Order of two Bloch levels at k = (1/2, 0, 1/2) in a body-centred tetragonal lattice with space group I4/mmm

A particle in the infinite continuum has H = −∇² + V, with

V = 0.5 C₁ − 0.5 C₂
C₁ = cos x cos z + cos y cos z
C₂ = cos 2x cos y cos z + cos x cos 2y cos z

The coordinates are the phases bᵢ·r of the conventional cell's reciprocal basis, so ∇² = ∂x² + ∂y² + 1.5∂z², with energies in units of ħ²b₁²/2m. Reciprocal vectors G = (h, j, l) have integer entries with h + j + l even, and |G|² = h² + j² + 1.5l².

At Bloch vector k = (1/2, 0, 1/2), sector A is even under (x, y, z) → (−x, y, −z) and (x, −y, z). Sector B is even under (x, −y, z), and odd under (−x, −y, −z). Bound their lowest levels, E_A and E_B, and Δ = E_B − E_A.

Bounds are rounded outwards (lower ones down, upper ones up). Percentages and bounds on Δ come from the printed numbers.

Term by term V ≥ −(0.5×2 + 0.5×2) = −2, and subdividing the cell proves V ≥ v = −1.01.

Sector A has symmetrized waves of kinetic energy 0.625, 1.625, 2.625, …, of which 22 are needed.

function | kinetic energy t | mean square
f₁ = cos(x/2 + z/2) | 0.625 | 1/2
f₂ = cos(x/2 − z/2) cos y | 1.625 | 1/4
f₃ = cos(3x/2 − z/2) | 2.625 | 1/2
f₄ = cos(3x/2 + z/2) cos y | 3.625 | 1/4
f₅ = cos(x/2 − 3z/2) | 3.625 | 1/2
f₆ = cos(x/2 + z/2) cos 2y | 4.625 | 1/4
f₇ = cos(x/2 + 3z/2) cos y | 4.625 | 1/4
f₈ = cos(3x/2 + 3z/2) | 5.625 | 1/2
f₉ = cos(5x/2 + z/2) | 6.625 | 1/2
f₁₀ = cos(3x/2 − z/2) cos 2y | 6.625 | 1/4
f₁₁ = cos(3x/2 − 3z/2) cos y | 6.625 | 1/4
f₁₂ = cos(5x/2 − z/2) cos y | 7.625 | 1/4
f₁₃ = cos(x/2 − 3z/2) cos 2y | 7.625 | 1/4
f₁₄ = cos(5x/2 − 3z/2) | 9.625 | 1/2
f₁₅ = cos(3x/2 + 3z/2) cos 2y | 9.625 | 1/4
f₁₆ = cos(x/2 − z/2) cos 3y | 9.625 | 1/4
f₁₇ = cos(5x/2 + z/2) cos 2y | 10.625 | 1/4
f₁₈ = cos(5x/2 + 3z/2) cos y | 10.625 | 1/4
f₁₉ = cos(3x/2 + z/2) cos 3y | 11.625 | 1/4
f₂₀ = cos(x/2 + 3z/2) cos 3y | 12.625 | 1/4
f₂₁ = cos(5x/2 − 3z/2) cos 2y | 13.625 | 1/4
f₂₂ = cos(3x/2 − 3z/2) cos 3y | 14.625 | 1/4

C₁f₁ = (1/4) f₁ + (1/2) f₂ + (1/4) f₃ + (1/4) f₅ + (1/2) f₇ + (1/4) f₈
C₂f₁ = (1/4) f₄ + (1/4) f₆ + (1/4) f₁₀ + (1/4) f₁₁ + (1/4) f₁₂ + (1/4) f₁₃ + (1/4) f₁₅ + (1/4) f₁₈
Vf₁ = 0.125 f₁ + 0.25 f₂ + 0.125 f₃ − 0.125 f₄ + 0.125 f₅ − 0.125 f₆ + 0.25 f₇ + 0.125 f₈ − 0.125 f₁₀ − 0.125 f₁₁ − 0.125 f₁₂ − 0.125 f₁₃ − 0.125 f₁₅ − 0.125 f₁₈
C₁f₂ = (1/4) f₁ + (1/4) f₂ + (1/4) f₄ + (1/4) f₅ + (1/4) f₆ + (1/4) f₇ + (1/4) f₁₁ + (1/4) f₁₃
C₂f₂ = (1/8) f₂ + (1/8) f₃ + (1/8) f₄ + (1/8) f₇ + (1/8) f₈ + (1/8) f₉ + (1/8) f₁₀ + (1/8) f₁₁ + (1/8) f₁₄ + (1/8) f₁₅ + (1/8) f₁₆ + (1/8) f₁₇ + (1/8) f₁₉ + (1/8) f₂₀ + (1/8) f₂₁ + (1/8) f₂₂
Vf₂ = 0.125 f₁ + 0.0625 f₂ − 0.0625 f₃ + 0.0625 f₄ + 0.125 f₅ + 0.125 f₆ + 0.0625 f₇ − 0.0625 f₈ − 0.0625 f₉ − 0.0625 f₁₀ + 0.0625 f₁₁ + 0.125 f₁₃ − 0.0625 f₁₄ − 0.0625 f₁₅ − 0.0625 f₁₆ − 0.0625 f₁₇ − 0.0625 f₁₉ − 0.0625 f₂₀ − 0.0625 f₂₁ − 0.0625 f₂₂

So f₁ has energy θ = 0.625 + 0.125 = 0.75, and squared couplings (after normalization) w₂ = 0.25²/2 = 0.03125, w₃ = 0.125² = 0.015625, w₄ = 0.125²/2 = 0.0078125, w₅ = 0.125² = 0.015625, w₆ = 0.125²/2 = 0.0078125, w₇ = 0.25²/2 = 0.03125, w₈ = 0.125² = 0.015625, w₁₀ = 0.125²/2 = 0.0078125, w₁₁ = 0.125²/2 = 0.0078125, w₁₂ = 0.125²/2 = 0.0078125, w₁₃ = 0.125²/2 = 0.0078125, w₁₅ = 0.125²/2 = 0.0078125 and w₁₈ = 0.125²/2 = 0.0078125. Orthogonal to f₁ and f₂, H ≥ t + v ≥ 2.625 − 1.01 = 1.615. So E = 0.662 is a lower bound if the Schur complement of H − E on f₁ and f₂ is nonnegative. Each other function lowers that by at most the product of its couplings over t + v − E, which leaves 1/2 × [[a, b], [b, c]], with
a = 0.088 − 0.015625/0.953 − 0.0234375/1.953 − 0.0390625/2.953 − 0.015625/3.953 − 0.015625/4.953 − 0.015625/5.953 − 0.0078125/7.953 − 0.0078125/8.953 ≥ 0.0347
c = 0.51275 − (1/256)/0.953 − (9/512)/1.953 − (5/512)/2.953 − (1/256)/3.953 − 0.0078125/4.953 − 0.0078125/5.953 − 0.0078125/7.953 − (1/512)/8.953 − (1/512)/9.953 − (1/512)/10.953 − (1/512)/11.953 − (1/512)/12.953 ≥ 0.4905
|b| = |0.125 + 0.0078125/0.953 − (3/256)/1.953 + 0.0078125/3.953 + 0.0078125/5.953 − (1/256)/7.953| ≤ 0.13
As a > 0 and ac ≥ b², E_A ≥ 0.662. From above, f₁ + u f₂ has energy (0.75 + 0.25 u + 0.84375 u²)/(1 + 0.5 u²), and u = −0.26 gives E_A ≤ 0.718.

Sector B starts at t = 0.625, 1.625, 2.625, …, of which 22 are needed.

function | t | mean square
g₁ = sin(x/2 + z/2) | 0.625 | 1/2
g₂ = sin(x/2 − z/2) cos y | 1.625 | 1/4
g₃ = sin(3x/2 − z/2) | 2.625 | 1/2
g₄ = sin(3x/2 + z/2) cos y | 3.625 | 1/4
g₅ = sin(x/2 − 3z/2) | 3.625 | 1/2
g₆ = sin(x/2 + z/2) cos 2y | 4.625 | 1/4
g₇ = sin(x/2 + 3z/2) cos y | 4.625 | 1/4
g₈ = sin(3x/2 + 3z/2) | 5.625 | 1/2
g₉ = sin(5x/2 + z/2) | 6.625 | 1/2
g₁₀ = sin(3x/2 − z/2) cos 2y | 6.625 | 1/4
g₁₁ = sin(3x/2 − 3z/2) cos y | 6.625 | 1/4
g₁₂ = sin(5x/2 − z/2) cos y | 7.625 | 1/4
g₁₃ = sin(x/2 − 3z/2) cos 2y | 7.625 | 1/4
g₁₄ = sin(5x/2 − 3z/2) | 9.625 | 1/2
g₁₅ = sin(3x/2 + 3z/2) cos 2y | 9.625 | 1/4
g₁₆ = sin(x/2 − z/2) cos 3y | 9.625 | 1/4
g₁₇ = sin(5x/2 + z/2) cos 2y | 10.625 | 1/4
g₁₈ = sin(5x/2 + 3z/2) cos y | 10.625 | 1/4
g₁₉ = sin(3x/2 + z/2) cos 3y | 11.625 | 1/4
g₂₀ = sin(x/2 + 3z/2) cos 3y | 12.625 | 1/4
g₂₁ = sin(5x/2 − 3z/2) cos 2y | 13.625 | 1/4
g₂₂ = sin(3x/2 − 3z/2) cos 3y | 14.625 | 1/4

C₁g₁ = −(1/4) g₁ + (1/2) g₂ + (1/4) g₃ − (1/4) g₅ + (1/2) g₇ + (1/4) g₈
C₂g₁ = −(1/4) g₄ − (1/4) g₆ + (1/4) g₁₀ − (1/4) g₁₁ + (1/4) g₁₂ − (1/4) g₁₃ + (1/4) g₁₅ + (1/4) g₁₈
Vg₁ = −0.125 g₁ + 0.25 g₂ + 0.125 g₃ + 0.125 g₄ − 0.125 g₅ + 0.125 g₆ + 0.25 g₇ + 0.125 g₈ − 0.125 g₁₀ + 0.125 g₁₁ − 0.125 g₁₂ + 0.125 g₁₃ − 0.125 g₁₅ − 0.125 g₁₈
C₁g₂ = (1/4) g₁ − (1/4) g₂ + (1/4) g₄ + (1/4) g₅ + (1/4) g₆ − (1/4) g₇ + (1/4) g₁₁ + (1/4) g₁₃
C₂g₂ = −(1/8) g₂ − (1/8) g₃ + (1/8) g₄ − (1/8) g₇ − (1/8) g₈ + (1/8) g₉ − (1/8) g₁₀ + (1/8) g₁₁ + (1/8) g₁₄ − (1/8) g₁₅ − (1/8) g₁₆ + (1/8) g₁₇ + (1/8) g₁₉ − (1/8) g₂₀ + (1/8) g₂₁ + (1/8) g₂₂
Vg₂ = 0.125 g₁ − 0.0625 g₂ + 0.0625 g₃ + 0.0625 g₄ + 0.125 g₅ + 0.125 g₆ − 0.0625 g₇ + 0.0625 g₈ − 0.0625 g₉ + 0.0625 g₁₀ + 0.0625 g₁₁ + 0.125 g₁₃ − 0.0625 g₁₄ + 0.0625 g₁₅ + 0.0625 g₁₆ − 0.0625 g₁₇ − 0.0625 g₁₉ + 0.0625 g₂₀ − 0.0625 g₂₁ − 0.0625 g₂₂

Here θ = 0.625 − 0.125 = 0.5, and w₂ = 0.25²/2 = 0.03125, w₃ = 0.125² = 0.015625, w₄ = 0.125²/2 = 0.0078125, w₅ = 0.125² = 0.015625, w₆ = 0.125²/2 = 0.0078125, w₇ = 0.25²/2 = 0.03125, w₈ = 0.125² = 0.015625, w₁₀ = 0.125²/2 = 0.0078125, w₁₁ = 0.125²/2 = 0.0078125, w₁₂ = 0.125²/2 = 0.0078125, w₁₃ = 0.125²/2 = 0.0078125, w₁₅ = 0.125²/2 = 0.0078125 and w₁₈ = 0.125²/2 = 0.0078125. Keeping g₁ and g₂, with E = 0.426 below 2.625 − 1.01:
a = 0.074 − 0.015625/1.189 − 0.0234375/2.189 − 0.0390625/3.189 − 0.015625/4.189 − 0.015625/5.189 − 0.015625/6.189 − 0.0078125/8.189 − 0.0078125/9.189 ≥ 0.0268
c = 0.56825 − (1/256)/1.189 − (9/512)/2.189 − (5/512)/3.189 − (1/256)/4.189 − 0.0078125/5.189 − 0.0078125/6.189 − 0.0078125/8.189 − (1/512)/9.189 − (1/512)/10.189 − (1/512)/11.189 − (1/512)/12.189 − (1/512)/13.189 ≥ 0.5483
|b| = |0.125 − 0.0078125/1.189 + (3/256)/2.189 − 0.0078125/4.189 − 0.0078125/6.189 + (1/256)/8.189| ≤ 0.1212
As a > 0 and ac ≥ b², E_B ≥ 0.426. From above, g₁ + u g₂ has energy (0.5 + 0.25 u + 0.78125 u²)/(1 + 0.5 u²), and u = −0.23 gives E_B ≤ 0.472.

So far −0.292 ≤ Δ ≤ −0.19, which already puts B lower. Now let P project on a sector's n functions of least kinetic energy, listed above or not. Ritz's upper bound ignores the rest. Schur's lower bound keeps the couplings to them, but lowers V to −1.01 among them. Aronszajn's lowers W = V + 1.01 ≥ 0 to WP(PWP)⁻¹PW, and also bounds the second level, which Temple's inequality needs.

sector | n | Ritz (upper) | Schur | Aronszajn | Temple | (upper − best lower)/splitting | time
A | 1 | 0.75 | 0.47 | 0.50 | −1.22 | 103% | 5 ms
A | 3 | 0.708 | 0.671 | 0.672 | 0.572 | 15% | 4 ms
A | 7 | 0.692 | 0.678 | 0.678 | 0.622 | 5.8% | 5 ms
A | 17 | 0.6813 | 0.6802 | 0.6802 | 0.6717 | 0.46% | 6 ms
A | 41 | 0.6803109 | 0.6803049 | 0.6803050 | 0.6801981 | 0.0024% | 9 ms
A | 92 | 0.68030527 | 0.68030525 | 0.68030525 | 0.68030481 | 8.3×10⁻⁶% | 22 ms
B | 1 | 0.50 | 0.34 | 0.35 | −0.21 | 62% | 4 ms
B | 3 | 0.466 | 0.430 | 0.432 | 0.350 | 14% | 4 ms
B | 7 | 0.448 | 0.437 | 0.437 | 0.392 | 4.6% | 5 ms
B | 17 | 0.43949 | 0.43849 | 0.43850 | 0.43108 | 0.41% | 6 ms
B | 41 | 0.4385936 | 0.4385882 | 0.4385882 | 0.4385001 | 0.0022% | 9 ms
B | 92 | 0.43858851 | 0.43858849 | 0.43858849 | 0.43858816 | 8.3×10⁻⁶% | 22 ms

Hence −0.24171678 ≤ Δ ≤ −0.24171674, and B is lower. Among all the levels at this k (uncertified), E_A is band 2 and E_B is band 1.

First-order perturbation theory gives Δ = −0.25. Second order gives 0.75 − 0.03125/1 − 0.015625/2 − 0.0234375/3 − 0.0390625/4 − 0.015625/5 − 0.015625/6 − 0.015625/7 − 0.0078125/9 − 0.0078125/10 ≈ 0.6837 for A, which is provably too high, by about 1.4% of |Δ|. For B it gives 0.5 − 0.03125/1 − 0.015625/2 − 0.0234375/3 − 0.0390625/4 − 0.015625/5 − 0.015625/6 − 0.015625/7 − 0.0078125/9 − 0.0078125/10 ≈ 0.4337, which is provably too low, by about 2.0% of |Δ|.

Against E_B ≈ 0.43859, at n = 7 the Ritz value, 0.44753, is 0.00894 too high and the Schur bound, 0.43715, is 0.00144 too low. The omitted part of the state has mean kinetic energy 7.1 and mean potential −0.1 (uncertified), where the bound assumes −1.01. Giving every omitted function the least of their kinetic energies, 5.625, makes the Schur bound 0.43291, which multiplies its error by 3.9. Using the floor −2 instead makes the Schur bound 0.43483, which multiplies its error by 2.6.